Temple and Schur bounds for Fe₄ as a butterfly

All 4 sites are Fe³⁺ (s = 5/2). H = Σ J Sᵢ·Sⱼ over 5 bonds (model values, cm⁻¹):
J = 80 on 2–3
J = 60 on 2–4
J = 30 on 1–2
J = 20 on 1–3, 1–4
Bound E(S), the lowest energy of total spin S, and find the ground state's spin.

Bounds are rounded outwards (lower ones down, upper ones up), and the squared elements w and the terms of Schur's sum are rounded up. Errors and differences come from the printed numbers.

With S(…) summing spins, H is H₀ = 60 S₂·S(3,4) + 20 S₁·S(2,3,4) plus V = 10 S₁·S₂ + 20 S₂·S₃. If S(3,4) and S(2,3,4) have spins a and b, H₀ has Kambe's levels ε = −30 a(a+1) + 20 b(b+1) + 10 S(S+1) − 350. Piece by piece,
  10 S₂·S(1,3) ≥ −10×(5/2)×(5 + 1) = −150
  10 S₂·S₃ ≥ −10×(5/2)×(5/2 + 1) = −87.5
Pairs in several pieces get their full J: 2×10 = 20 on 2–3. So V ≥ −150 − 87.5 = −237.5.

By Weyl, a sector's nth level is at least its nth ε − 237.5; ρ is this bound for n = 2. Its first Kambe state has ⟨H⟩ = η ≥ E, where each bond of V adds J × projection factors × the dot product of the groups it joins. V's squared elements w to other states follow from 6j symbols, and only nonzero ones are listed. Temple gives E ≥ η − Σw/(ρ − η) if η < ρ. The Schur complement gives E ≥ L if L < ρ and Σ w/(ε − 237.5 − L) ≤ η − L.

S = 0, 6 multiplets: (a, b) = (5, 5/2) at ε = −1075, (4, 5/2) at −775, (3, 5/2) at −535, (2, 5/2) at −355, …
  η = −1075 + 10×(−5/7)×(−35/4) + 20×(1/2)×(−15) = −1162.5, and ρ = −1012.5.
  To (4, 5/2) at −775: w = 20²×275/144 < 763.9
  Temple: E ≥ −1162.5 − 763.9/150 ≥ −1167.60.
  Schur: L = −1167.44 works, as 763.9/154.94 ≤ 4.931 ≤ 4.94.

S = 1, 15 multiplets: (a, b) = (5, 5/2) at ε = −1055, (5, 7/2) at −915, (4, 3/2) at −855, (4, 5/2) at −755, …
  η = −1055 + 10×(−5/7)×(−31/4) + 20×(1/2)×(−15) = −16095/14, between −1149.643 and −1149.642, and ρ = −1152.5.
  To (5, 7/2) at −915: w = 10²×150/49 < 306.2
  To (4, 5/2) at −755: w = 20²×275/144 < 763.9
  Temple fails, as η ≥ ρ.
  Schur: L = −1170.73 works, as 306.2/18.23 + 763.9/178.23 ≤ 16.797 + 4.287 = 21.084 ≤ 21.087.

S = 2, 21 multiplets: (a, b) = (5, 5/2) at ε = −1015, (5, 7/2) at −875, (4, 3/2) at −815, (4, 5/2) at −715, …
  η = −1015 + 10×(−5/7)×(−23/4) + 20×(1/2)×(−15) = −15735/14, between −1123.9286 and −1123.9285, and ρ = −1112.5.
  To (5, 7/2) at −875: w = 10²×405/49 < 826.54
  To (4, 5/2) at −715: w = 20²×275/144 < 763.89
  Temple: E ≥ −1123.9286 − 1590.43/11.4285 ≥ −1263.10, worse than Weyl's −1252.5.
  Schur: L = −1149.9 works, as 826.54/37.4 + 763.89/197.4 ≤ 22.1 + 3.8698 = 25.9698 ≤ 25.9714.

S = 3, 24 multiplets: (a, b) = (5, 5/2) at ε = −955, (5, 7/2) at −815, (4, 3/2) at −755, (4, 5/2) at −655, …
  η = −955 + 10×(−5/7)×(−11/4) + 20×(1/2)×(−15) = −15195/14, between −1085.358 and −1085.357, and ρ = −1052.5.
  To (5, 7/2) at −815: w = 10²×675/49 < 1378
  To (4, 5/2) at −655: w = 20²×275/144 < 763.9
  Temple: E ≥ −1085.358 − 2141.9/32.857 ≥ −1150.55.
  Schur: L = −1112 works, as 1378/59.5 + 763.9/219.5 ≤ 23.16 + 3.481 = 26.641 ≤ 26.642.

Diagonalization certifies −1165.0649 ≤ E(0) ≤ −1165.0648. Errors from that upper end, relative to η − E ≈ −1162.5 + 1165.0648 = 2.5648, with Schur and Ritz keeping the lowest Kambe states exactly:
  Weyl: ≥ −1312.5 (5748%)
  Temple: ≥ −1167.60 (98.8%)
  1 state: ≥ −1167.44 (93%), ≤ −1162.5 (100%)
  2 states: ≥ −1165.080 (0.59%), ≤ −1165.025 (1.6%)
  3 states: ≥ −1165.0651 (0.012%), ≤ −1165.0643 (0.019%)

For other spins Weyl gives E(4) ≥ −1112.5 from (5, 5/2), E(5) ≥ −1012.5 from (5, 5/2), E(6) ≥ −752.5 from (5, 7/2), and no less for the rest. That leaves S = 0 and 1 open. With every sector diagonalized, E(0) ≤ −1165.0648 and any other spin has E ≥ −1154.384, so 0 is lowest, by at least 10.6808 cm⁻¹.